An electron and two charges in a hard spheroid

Let r₁ and r₂ be the distances from z = −1 and z = 1 on the axis. An electron is kept to r₁ + r₂ < 4, with ψ = 0 on the boundary and H = −½∇² + 1/r₁ − 1/r₂, in effective atomic units. Enclose E, the lowest level with L_z = 1, in the 3D continuum.

Bounds are rounded outwards (lower ones down, upper ones up), as are the least and greatest ratios before they are added. Gaps come from the printed numbers.

Removing the wall and the repulsion gives E ≥ −1/8.

With ξ, η = (r₁ ± r₂)/2 and ψ = (x + iy) f(ξ)g(η), 2r₁r₂(H − ε)ψ/ψ = α(ξ) + β(η), where
  αf = (1 − ξ²)f″ − 4ξf′ − 2εξ²f,
  βg = (η² − 1)g″ + 4ηg′ + (2εη² − 4η)g.
For positive f and g that vanish at the wall, min α + min β ≥ 0 proves E ≥ ε, and max α + max β ≤ 0 proves E ≤ ε, since (H − ε)ψ/ψ then has one sign (Barta). Put ξ = 1 + t in f and η = 1 − 2t in g, with derivatives in t from now on. When a quotient's numerator and denominator are expanded in t^j(1 − t)^(n − j), it is a weighted mean of the ratios of their coefficients.

At ε = 2.9:
  αf = −(2t + t²)f″ − (4 + 4t)f′ − (5.8 + 11.6t + 5.8t²)f, and a finite α needs f″(1) = −(8/3)f′(1),
  f = (1 − t)(21 − 10t − 4t² + 2t³) = 21 − 31t + 6t² + 6t³ − 2t⁴,
  α = (2.2 − 9.6t − 10.6t² + 36.8t³ − 11.6t⁵)/(21 − 10t − 4t² + 2t³),
  with ratios 2.2/21 ≈ 0.105, 1.4/95 ≈ 0.015, −27/166 ≈ −0.163, −30.6/140 ≈ −0.219, 14.4/57 ≈ 0.253, 7.2/9 ≈ 0.800.
  βg = −(t − t²)g″ − (2 − 4t)g′ + (1.8 − 15.2t + 23.2t²)g,
  g = 4 + 3t − 8t² − 3t³ + 7t⁴ − 2t⁵,
  β = (1.2 + 4.6t − 11.2t² − 8.2t³ + 128.6t⁴ − 259.6t⁵ + 192.8t⁶ − 46.4t⁷)/(4 + 3t − 8t² − 3t³ + 7t⁴ − 2t⁵),
  with ratios 1.2/4 ≈ 0.300, 13/31 ≈ 0.419, 41.6/94 ≈ 0.443, 46.8/142 ≈ 0.330, 117.8/115 ≈ 1.024, 59.2/50 ≈ 1.184, 6.6/11 ≈ 0.600, 1.8/1 ≈ 1.800.
Since −0.22 + 0.30 > 0, E ≥ 2.9.

At ε = 3.2:
  αf = −(2t + t²)f″ − (4 + 4t)f′ − (6.4 + 12.8t + 6.4t²)f,
  f = (1 − t)(20 − 7t − 7t² + 3t³) = 20 − 27t + 10t³ − 3t⁴,
  α = (−20 + 4.8t − 17.6t² + 31.2t³ + 6.4t⁴ − 19.2t⁵)/(20 − 7t − 7t² + 3t³),
  with ratios −20/20 ≈ −1.000, −95.2/93 ≈ −1.024, −198.4/165 ≈ −1.202, −192.8/140 ≈ −1.377, −64.8/57 ≈ −1.137, −14.4/9 ≈ −1.600.
  βg = −(t − t²)g″ − (2 − 4t)g′ + (2.4 − 17.6t + 25.6t²)g,
  g = 5 + 4t − 12t² − 2t³ + 9t⁴ − 3t⁵,
  β = (4 + 9.6t − 67.2t² + 92.8t³ + 91.6t⁴ − 336.8t⁵ + 283.2t⁶ − 76.8t⁷)/(5 + 4t − 12t² − 2t³ + 9t⁴ − 3t⁵),
  with ratios 4/5 ≈ 0.800, 37.6/39 ≈ 0.964, 74.4/117 ≈ 0.636, 40.8/173 ≈ 0.236, 122.8/136 ≈ 0.903, 50.8/57 ≈ 0.891, 5.2/12 ≈ 0.433, 0.4/1 ≈ 0.400.
Since −1.00 + 0.97 < 0, E ≤ 3.2.

Polynomials fitted to flatten α and β do better, and are checked exactly. Numerical solutions guide the fits and each ε. The ranges are taken at ε ≈ E, and gaps are relative to the rise 3.19 above the free level for charge 1.
degree | range of α | range of β | lower | upper | relative gap | seconds
2 | 4.5 | 3.2 | 2.5 | 5.9 | 1.1 | 0.2
3 | 2.0 | 0.31 | 2.7 | 4.1 | 0.44 | 0.2
4 | 0.10 | 0.24 | 3.01 | 3.14 | 0.041 | 0.1
6 | 0.0013 | 0.0092 | 3.0637 | 3.0669 | 0.0010 | 0.1
8 | 6.4e-6 | 1.9e-4 | 3.065230 | 3.065292 | 1.9e-5 | 0.2
11 | 4.1e-10 | 1.5e-7 | 3.065261055 | 3.065261101 | 1.4e-8 | 0.2
α and β approach the separation constants −0.6314 and 0.6314 (uncertified).

Scaling the wall and both foci together:
focus's z | lower | upper
0.7 | 6.38948 | 6.38949
0.9 | 3.81438 | 3.81439
1 | 3.06526 | 3.06527
1.4 | 1.50141 | 1.50142